Lowest level of a quantum-well structure with 150 meV barriers

In this cross-section the outer rectangles reach to infinity. The inner columns are 3, 3 and 8 nm wide, and the inner rows, from the top, 6 and 5 nm high.

  1   [2]   3    4    5
 [6]  [7]  [8]  [9] [10]
 11  [12] [13] [14] [15]
 16   17   18  [19]  20

Brackets mark the well material, with V = 0 and effective mass m = 0.067. Elsewhere V = 150 meV and m = 0.084. Bound the lowest level E of −∇·c∇ + V in the plane, where c = (38.1/m) meV·nm², and its binding energy below the continuum of the quantum wells. Then bound the probabilities of some well-occupied rectangles.

Bounds, including those on the binding energy and probabilities, are rounded outwards (lower ones down, upper ones up). Gaps, binding energies and the probabilities' ranges come from the printed bounds.

In meV and nm, c = 568.7 in the well and 453.6 outside. Motion along any one column or row costs at least that line's one-dimensional lowest level ε.

line | well widths | ε ≥
column 1, 6, 11, 16 | 6 nm | 50.7
column 2, 7, 12, 17 | unbounded | 0
column 3, 8, 13, 18 | 11 nm | 23.5
column 4, 9, 14, 19 | unbounded | 0
column 5, 10, 15, 20 | 11 nm | 23.5
row 1, 2, 3, 4, 5 | 3 nm | 93.3
row 6, 7, 8, 9, 10 | unbounded | 0
row 11, 12, 13, 14, 15 | unbounded | 0
row 16, 17, 18, 19, 20 | 8 nm | 36.1

The outermost lines put the continuum's edge between 23.5917 and 23.5918. With ε as the potential along the other axis, and the smaller c throughout, the adiabatic bound is E ≥ 13.1 by columns and 15.2 by rows. Hard walls around an 11 nm strip give E ≤ 568.7×π²/121 ≤ 46.4, too high to show binding.

Hersch's method gives each shared border its own number p, and adds p∫ψ² over that border to the energy on one side and −p∫ψ² on the other, which changes nothing in total. Each rectangle then separates into intervals with these Robin coefficients at their ends (c∂ψ/∂n + pψ = 0), and E is at least the lowest rectangle's level. The table gives each interval's two coefficients and its ground state, with rounded constants and coordinates measured within the rectangle, and adds up the exact levels, each rounded down.

rectangle | x ends: ground state | y ends: ground state | level ≥
1 | (open, −140): exp(0.309x) | (−196, open): exp(−0.432y) | 150 − 43.3 − 84.7 = 22.0
2 | (140, 68): cos(0.330x − 0.64) | (−150, open): exp(−0.264y) | 61.8 − 39.6 = 22.2
3 | (−68, −20): cosh(0.267(3−x) − 0.17) | (−208, open): exp(−0.459y) | 150 − 32.4 − 95.4 = 22.2
4 | (20, 10): cos(0.0884x − 0.46) | (−244, open): exp(−0.538y) | 150 + 3.5 − 131.3 = 22.2
5 | (−10, open): exp(−0.0220x) | (−240, open): exp(−0.529y) | 150 − 0.3 − 127.0 = 22.7
6 | (open, −104): exp(0.183x) | (132, 196): cos(0.270y − 0.71) | −19.1 + 41.3 = 22.2
7 | (104, −60): sin(0.0776x + 0.40) | (14, 150): cos(0.183y − 0.13) | 3.4 + 19.0 = 22.4
8 | (60, −34): cos(0.0924x − 0.85) | (−6, 208): sin(0.177(6−y) + 0.45) | 4.8 + 17.7 = 22.5
9 | (34, 12): cos(0.0964x − 0.56) | (−16, 244): sin(0.171(6−y) + 0.38) | 5.2 + 16.6 = 21.8
10 | (−12, open): exp(−0.0211x) | (6, 240): sin(0.198(6−y) + 0.44) | −0.3 + 22.2 = 21.9
11 | (open, −200): exp(0.441x) | (140, −132): sinh(0.290y + 1.7) | 150 − 88.2 − 38.2 = 23.6
12 | (200, −96): sin(0.0366x + 0.10) | (214, −14): sin(0.194y + 0.48) | 0.7 + 21.3 = 22.0
13 | (96, −56): sin(0.0798x + 0.44) | (120, 6): cos(0.183y − 0.86) | 3.6 + 19.0 = 22.6
14 | (56, 24): cos(0.125x − 0.67) | (58, 16): cos(0.154y − 0.59) | 8.8 + 13.4 = 22.2
15 | (−24, open): exp(−0.0422x) | (208, −6): sin(0.203y + 0.51) | −1.1 + 23.3 = 22.2
16 | (open, −196): exp(0.432x) | (open, −140): exp(0.309y) | 150 − 84.7 − 43.3 = 22.0
17 | (196, −124): sinh(0.238x + 0.62) | (open, −214): exp(0.472y) | 150 − 25.7 − 101.0 = 23.3
18 | (124, −202): cosh(0.460x + 0.68) | (open, −120): exp(0.265y) | 150 − 96.0 − 31.8 = 22.2
19 | (202, 120): sin(0.222x + 0.56) | (open, −58): exp(0.102y) | 27.9 − 6.0 = 21.9
20 | (−120, open): exp(−0.265x) | (open, −208): exp(0.459y) | 150 − 31.8 − 95.4 = 22.8

Hence E ≥ 21.8, set by rectangle 9. Subdividing tightens this. Each row below uses the optimal p on its grid for the lower bound, and Rayleigh–Ritz with piecewise biquadratic functions for the upper one. Those end in exponential tails.

parts per inner side | per open side | numbers p | lower | upper | gap/binding | time
1 | 1 | 31 | 22.17 | 25.74 | 622% | 10 ms
2 | 2 | 142 | 22.85 | 23.42 | 99% | 40 ms
4 | 4 | 604 | 22.985 | 23.030 | 7.8% | 80 ms
8 | 8 | 2488 | 23.0094 | 23.0188 | 1.6% | 0.5 s
16 | 17 | 10676 | 23.0158 | 23.0181 | 0.40% | 2.1 s

It binds by 0.5736 to 0.5760 meV (the table divides by the first), where the adiabatic bound allows 8.4 and the certificate 1.8.

Add a potential ±v where the ground state has probability P. As a trial state it gives E(±v) ≤ E ± vP, so with E ≤ 23.0181, Hersch's lower bounds on E(+v) and E(−v) confine P.

place | v | E(+v) ≥ | E(−v) ≥ | proved range of P | best trial state
10 | 0.5 | 23.1564 | 22.8533 | 27.6% to 33.0% | 30.4%
15 | 0.5 | 23.1294 | 22.8844 | 22.2% to 26.8% | 24.6%
14 | 1 | 23.1431 | 22.8636 | 12.5% to 15.5% | 13.9%
9 | 1 | 23.1261 | 22.8831 | 10.8% to 13.5% | 12.1%
the barrier | 5 | 23.2271 | 22.7835 | 4.1% to 4.7% | 4.4%